Delsarte–Yudin bounds for 136 axes on ℝP⁵ with the softened repulsion 1/(r² + 0.15)³

N = 136 undirected axes in ℝ⁶ act as classical particles. Two at an angle θ have the distance r = sin θ. The energy E sums 1/(r² + 0.15)³ over all 9180 pairs, and E₀ is its minimum.

Bounds are rounded outwards (lower ones down, upper ones up). Gaps come from the printed bounds.

With t = cos²θ, a pair has f(t) = 1/(1.15 − t)³. The zonal polynomials of ℝP⁵ are P₁ = (6t − 1)/5, P₂ = (80t² − 48t + 3)/35, P₃ = (112t³ − 120t² + 30t − 1)/21, P₄ = (2304t⁴ − 3584t³ + 1680t² − 240t + 5)/165, P₅ = (5632t⁵ − 11520t⁴ + 8064t³ − 2240t² + 210t − 3)/143, … By the addition theorem, each structure factor S_k = 1 + (1/68) Σ_pairs P_k(t) is a sum of squares. For h = Σ c_k P_k,
E = 9248 c₀ − 68 h(1) + Σ_pairs (f − h) + 68 Σ_(k≥1) c_k S_k,
so E₀ ≥ 9248 c₀ − 68 h(1) if h ≤ f and c₁, c₂, … ≥ 0.

Where should h touch f? The uniform moments are ⟨t^j⟩ = 1/6, 1/16, 1/32, 7/384, 3/256, … If S₁ to S_m vanished, a particle's 135 partners would have Σ t^j = 136⟨t^j⟩ − 1 = 65/3, 15/2, 13/4, 71/48, 19/32, … up to j = m. Rule m, the Gauss or Radau quadrature for these sums, puts w partners at each root t of a polynomial. As f's derivatives are nonnegative, its Hermite interpolant there is an h ≤ f. Each has c_k ≥ 0, and proves E₀ ≥ 68 Σ w f. The last column is the rule's own 1 + Σ w P_(m+1)(t), which no real configuration can make negative. All entries are calculated from the unrounded t and w.
m | polynomial | t (w) | f(t) | lower bound | S_(m+1)
1 | 81t − 13 | 0.160 (135) | 1.032 | 9475 | −9.2
2 | t(26t − 9) | 0 (72.41), 9/26 (62.59) | 0.6575, 1.925 | 11431 | −3.5
3 | 230t² − 117t + 6 | 0.058 (99.74), 0.451 (35.26) | 0.7677, 2.926 | 12221 | −0.30
4 | t(240t² − 130t + 9) | 0 (22.04), 0.081 (80.06), 0.460 (32.91) | 0.6575, 0.8197, 3.046 | 12264.4 | 3.4
At m = 5, 280t³ + 960t² − 555t + 29 has a root outside (0, 1). Rule 4 has S₆ = −0.054, S₇ = 0.29, S₈ = 2.0, S₉ = 0.57, S₁₀ = 1.4.

For an explicit h of degree 4, round the nodes to 0, 0.1, 0.1, 0.45, 0.45 (doubled where h is tangent). Calculated unrounded and shown to 5 decimals, f's divided differences are
order 0: 0.65752, 0.86384, 0.86384, 2.91545, 2.91545
order 1: 2.06321, 2.46811, 5.86176, 12.49479
order 2: 4.04894, 9.69614, 18.95154
order 3: 12.54933, 26.44401
order 4: 30.87706
h = 0.65752 + 2.06321t + 4.04894t(t − 0.1) + 12.54933t(t − 0.1)² + 30.87706t(t − 0.1)²(t − 0.45)
= 0.65752 + 1.64487t + 4.62678t² − 7.52076t³ + 30.87706t⁴
= 1.54867 + 7.76659 P₁ + 11.16328 P₂ + 7.59567 P₃ + 2.21125 P₄.
Here f − h = t(t − 0.1)²(t − 0.45)² f⁽⁵⁾(ξ)/120 ≥ 0, h(1) = 30.28546 and E₀ ≥ 12262.

Rule 4 violates S₆ ≥ 0. Linear programs go further, with h ≤ f proved in interval arithmetic.
degree | k > 4 held at S_k ≈ 0 | nearest shells t (w) with w ≥ 0.01, uncertified | lower bound | next S_k ≤ −0.002 (k ≤ 18) | seconds
6 | 6 | 0 (22.79), 0.083 (79.43), 0.461 (32.79) | 12266.7 | – | 0.03

The best of 1000 numerical descents has, numerically, 6 kinds of site (48 + 24 + 24 + 24 + 8 + 8), with t from 0 to 0.568. Its verified energy gives 12266.7 ≤ E₀ ≤ 12351.5. Random positions average 16713, so the correlation energy (the amount that the upper bound saves) is 4362. Relative to the correlation energy, the gap is 66% at degree 1, 21% at 2, 3.0% at 3, 2.0% at 4 and 1.9% at 6.

Of the remaining gap of 84.8, Σ (f − h) supplies 73.4% (all shares are uncertified, and from unrounded values). Here the trial's pairs are assigned to the relaxed optimum's nearest shell in t:
r | partners, relaxed | partners, trial | share of gap
0.734 | 32.8 | 31.47 | 51.0%
0.958 | 79.4 | 68.47 | 19.3%
1.000 | 22.8 | 35.06 | 3.1%
The S_k supply 26.6%. Forbidding P_k at degree 6 adds the last column to the relative gap. A 0 means zero within the solvers' tolerance.
k | c_k | relaxed S_k | trial S_k | share of gap | loss
1 | 7.03 | 0 | 0 | 0% | 129%
2 | 9.03 | 0 | 0.0052 | 3.8% | 57%
3 | 4.46 | 0 | 0.0079 | 2.8% | 17%
4 | 0 | 0.015 | 0.34 | 0% | 0
5 | 0 | 3.3 | 2.7 | 0% | 0
6 | 0.615 | 0 | 0.41 | 20.0% | 0.051%

No slack term can exceed the gap, so a ground state has every r ≥ 0.24 (by interval bounds on the last f − h; the trial's least is 0.657) and S₁ ≤ 84.8/(68c₁) ≤ 0.18.